Effective mass along ∇x from the ground state's density, in a tetragonal lattice with space group P4₂cm

In the infinite continuum, H = −∇² + (∇²√ρ)/√ρ has ground state √ρ, where

ρ = 1 − 0.08 C₁ + 0.5 C₂ + 0.25 C₃
C₁ = cos x + cos y
C₂ = sin x sin y sin z
C₃ = sin 2z

The coordinates are the phases of the reciprocal basis vectors, in which ∇² = ∂x² + ∂y² + 0.75∂z². For small k along ∇x the lowest band is φ|k|². Bound φ = m/m*, which is also a mean-field condensate's superfluid fraction at this density.

Bounds are rounded outwards (lower ones down, upper ones up). Percentages come from the printed numbers.

For periodic u, the state √ρ exp(iκ(x + u)) has energy κ²J, where J = ⟨ρ|∇(x + u)|²⟩ is a mean over the cell. The best u is exact to order κ², so φ = min J. Subdividing the cell proves 0.33 ≤ ρ ≤ 1.67, so φ ≥ 0.33. By Cauchy–Schwarz, any conserved current also gives a lower bound. A uniform one gives φ ≥ 1/⟨1/ρ⟩ ≥ 0.92, and straight streamlines (Leggett) the mean of each line's harmonic mean, φ ≥ 0.96. At fixed x, ρ averages to 1 − 0.08 cos x, so the best u(x) gives the harmonic mean of that, φ ≤ 0.997.

Any u has a residual r = ∇·ρ∇(x + u), and correcting it would lower J by exactly ⟨r (−∇·ρ∇)⁻¹ r⟩. Replacing ρ there by its extremes puts the minimum between J − R/0.33 and J − R/1.67, where R = ⟨r (−∇²)⁻¹ r⟩. These 13 waves are needed, with −∇²f = tf:

wave | t | mean square
f₁ = sin x | 1 | 1/2
f₂ = cos x sin y sin z | 2.75 | 1/8
f₃ = sin y sin z | 1.75 | 1/4
f₄ = sin x cos y | 2 | 1/4
f₅ = cos x sin y cos z | 2.75 | 1/8
f₆ = sin 2x | 4 | 1/2
f₇ = sin x sin 2z | 4 | 1/4
f₈ = cos 2x sin y sin z | 5.75 | 1/8
f₉ = cos x sin 2y sin z | 5.75 | 1/8
f₁₀ = sin 2x cos 2z | 7 | 1/4
f₁₁ = sin 2x cos 2y | 8 | 1/4
f₁₂ = cos x sin y cos 3z | 8.75 | 1/8
f₁₃ = sin 2x cos 2y cos 2z | 11 | 1/8

∇x·∇C₁ = −f₁, ∇x·∇C₂ = f₂ and ∇x·∇C₃ = 0. So u = 0 has r = 0.08 f₁ + 0.5 f₂ and R = 0.08²×(1/2)/1 + 0.5²×(1/8)/2.75 ≈ 0.01456, giving 0.955 ≤ φ ≤ 0.992, which gains nothing from below. Next vary u in f₁ and f₂.

−∇·(C₁∇f₁) = f₄ + f₆
−∇·(C₂∇f₁) = −f₈
−∇·(C₃∇f₁) = f₇
−∇·(C₁∇f₂) = (7/8) f₃ + (15/8) f₈ + (15/8) f₉
−∇·(C₂∇f₂) = (1/4) f₆ − (7/16) f₁₀ − (1/2) f₁₁ + (11/16) f₁₃
−∇·(C₃∇f₂) = (5/8) f₅ − (17/8) f₁₂

With coefficients c₁ and c₂, J = 1 − 0.08 c₁ − 0.125 c₂ + 0.5 c₁² + 0.34375 c₂². Near its minimum, u = 0.08 f₁ + 0.18 f₂ has J ≈ 0.98544 and
r = 0.005 f₂ + 0.0126 f₃ + 0.0064 f₄ − 0.028125 f₅ − 0.0161 f₆ − 0.02 f₇ + 0.067 f₈ + 0.027 f₉ + 0.039375 f₁₀ + 0.045 f₁₁ + 0.095625 f₁₂ − 0.061875 f₁₃.
Then R ≈ 0.000529 (its largest parts being 25% from f₁₂, 18% from f₈ and 12% from f₁₁), so 0.9838 ≤ φ ≤ 0.9852. The best u has the symmetry of ∇x·∇ρ, and all such waves up to a cutoff give:

symmetrized waves in u | J ≤ | φ ≥ | φ ≤ | width/(1 − φ) | time
6 with t ≤ 2.75 | 0.9854 | 0.9839 | 0.9851 | 7.9% | 1 ms
15 with t ≤ 5 | 0.9854 | 0.9840 | 0.9851 | 7.3% | 5 ms
33 with t ≤ 9 | 0.98492 | 0.98469 | 0.98488 | 1.3% | 2 ms
76 with t ≤ 16 | 0.984843 | 0.984812 | 0.984837 | 0.16% | 8 ms
168 with t ≤ 26.75 | 0.9848313 | 0.9848289 | 0.9848309 | 0.013% | 11 ms
374 with t ≤ 45.75 | 0.98483038 | 0.98483023 | 0.98483035 | 0.00079% | 25 ms

So 1.01540331 ≤ m*/m ≤ 1.01540344. Second order in ρ − 1 gives 1 − 0.01456, which is provably too high, by about 4.0% of 1 − φ. Along ∇z, φ lies in [0.9582, 0.9583], so that direction is heavier.

Changing the modulation gives:

ρ | second order | certified φ
1 − 0.04 C₁ + 0.25 C₂ + 0.125 C₃ | 0.9964 | [0.9963, 0.9964]
1 + 0.5 C₂ + 0.25 C₃ | 0.9886 | [0.9881, 0.9882]
1 − 0.08 C₁ + 0.25 C₃ | 0.9968 | [0.9967, 0.9968]
1 − 0.08 C₁ + 0.5 C₂ | 0.9854 | [0.9850, 0.9851]